Thermal correlation of the spin-½ XYZ model on the quartz net with two types of bond at T = 25

The infinite quartz net has sites A, B and C in each cell (x,y,z). With a bare letter meaning cell 0, the bonds of type 1 are the translates of A–B, A–B(−1,0,0), A–C(−1,0,−1) and A–C(0,−1,−1); those of type 2 are the translates of B–C and B–C(0,−1,0). Each site has Pauli matrices X, Y, Z, and H is the sum of XᵢXⱼ + 2 YᵢYⱼ + 4 ZᵢZⱼ over bonds of type 1 and (1/2) XᵢXⱼ + YᵢYⱼ + 2 ZᵢZⱼ over bonds of type 2. Bound ⟨Z₁Z₂⟩, where spin 1 is on A and spin 2 is on B, in any equilibrium state at temperature T = 25 that has all of H's symmetries.

Bounds are rounded outwards (lower ones down, upper ones up), unless marked "about". Gaps come from the printed numbers.

In equilibrium no local operator a can lower the free energy, which gives the energy–entropy balance ⟨a†[H,a]⟩/T ≥ ⟨a†a⟩ ln(⟨a†a⟩/⟨aa†⟩). The right side is convex, and so at least its tangent (1 + t)⟨a†a⟩ − c⟨aa†⟩ whenever c ≥ eᵗ.

Number the nearby sites 3 = B(−1,0,0), 4 = C(−1,0,−1), 5 = C(0,−1,−1), 6 = A(1,0,0), 7 = C, 8 = C(0,−1,0). Then [H, X₁] = −4iZ₁Y₂ + 8iY₁Z₂ − 4iZ₁Y₃ + 8iY₁Z₃ − 4iZ₁Y₄ + 8iY₁Z₄ − 4iZ₁Y₅ + 8iY₁Z₅ and [H, Z₁] = −2iY₁X₂ + 4iX₁Y₂ − 2iY₁X₃ + 4iX₁Y₃ − 2iY₁X₄ + 4iX₁Y₄ − 2iY₁X₅ + 4iX₁Y₅, and so on. Symmetry, with complex conjugation, reduces the averages needed below to m₁ = ⟨Z₁Z₂⟩, m₂ = ⟨X₁X₂⟩, m₃ = ⟨Y₁Y₂⟩, m₄ = ⟨Y₂Y₇⟩, m₅ = ⟨Z₂Z₇⟩, m₆ = ⟨Z₁Z₆⟩, m₇ = ⟨Z₁Z₇⟩, m₈ = ⟨Z₁Z₈⟩ and m₉ = ⟨X₂X₇⟩. Each inequality is scaled to whole numbers.

For a lower bound:
a = −iY₂ − Z₁X₂ has ⟨a†a⟩ = 2 − 2m₁, ⟨aa†⟩ = 2 + 2m₁ and ⟨a†[H,a]⟩ = 16 − 32m₁ − 12m₂ − 20m₃ − 4m₄ − 16m₅ + 16m₆ + 8m₇ + 8m₈ − 2m₉, and with t = 1, c = 11/4 gives 107 + 411m₁ − 24m₂ − 40m₃ − 8m₄ − 32m₅ + 32m₆ + 16m₇ + 16m₈ − 4m₉ ≥ 0.
As no m exceeds 1 in size, m₁ ≥ −93/137, about −0.679.

For an upper bound:
a = X₁ has ⟨a†a⟩ = 1, ⟨aa†⟩ = 1 and ⟨a†[H,a]⟩ = −32m₁ − 16m₃, and with t = 0, c = 1 gives −2m₁ − m₃ ≥ 0.
a = −iY₁ has ⟨a†a⟩ = 1, ⟨aa†⟩ = 1 and ⟨a†[H,a]⟩ = −32m₁ − 8m₂, and with t = 0, c = 1 gives −4m₁ − m₂ ≥ 0.
The positive operator (1 + X₁X₃)(1 + Y₁Y₃) gives 1 − m₁ + m₂ + m₃ ≥ 0.
Added with weights 1, 1, 1, these make 1 − 7m₁ ≥ 0. So m₁ ≤ 1/7.

Imposing this for every a on k connected sites, at 12 equally spaced t up to ±0.6875, with stationarity and positive density matrices on k + 1 sites, is a semidefinite program. Gaps are relative to the size of a 14-site cluster's uncertified −0.16.
k | shapes of k sites | unknown averages | m₁ ≥ | m₁ ≤ | gap | time
1 | 2 | 6 | −1.000 | 0.145 | 716% | 0.2 s
2 | 2 | 27 | −0.409 | −0.060 | 218% | 0.4 s
3 | 7 | 429 | −0.273 | −0.100 | 108% | 19 s

At k = 3, the range is [−0.993, 1.000] without the balance inequalities, [−0.978, −0.097] with only the negative t, [−0.274, −0.090] with only the positive t, and [−0.289, −0.098] with four t up to ±0.5625. Leaving out stationarity changes neither end by as much as 0.001. At other temperatures, with the t spaced to suit, it is [−0.045, −0.036] at T = 100, [−0.101, −0.066] at T = 50, [−0.760, −0.107] at T = 25/2 and [−0.981, −0.064] at T = 25/4.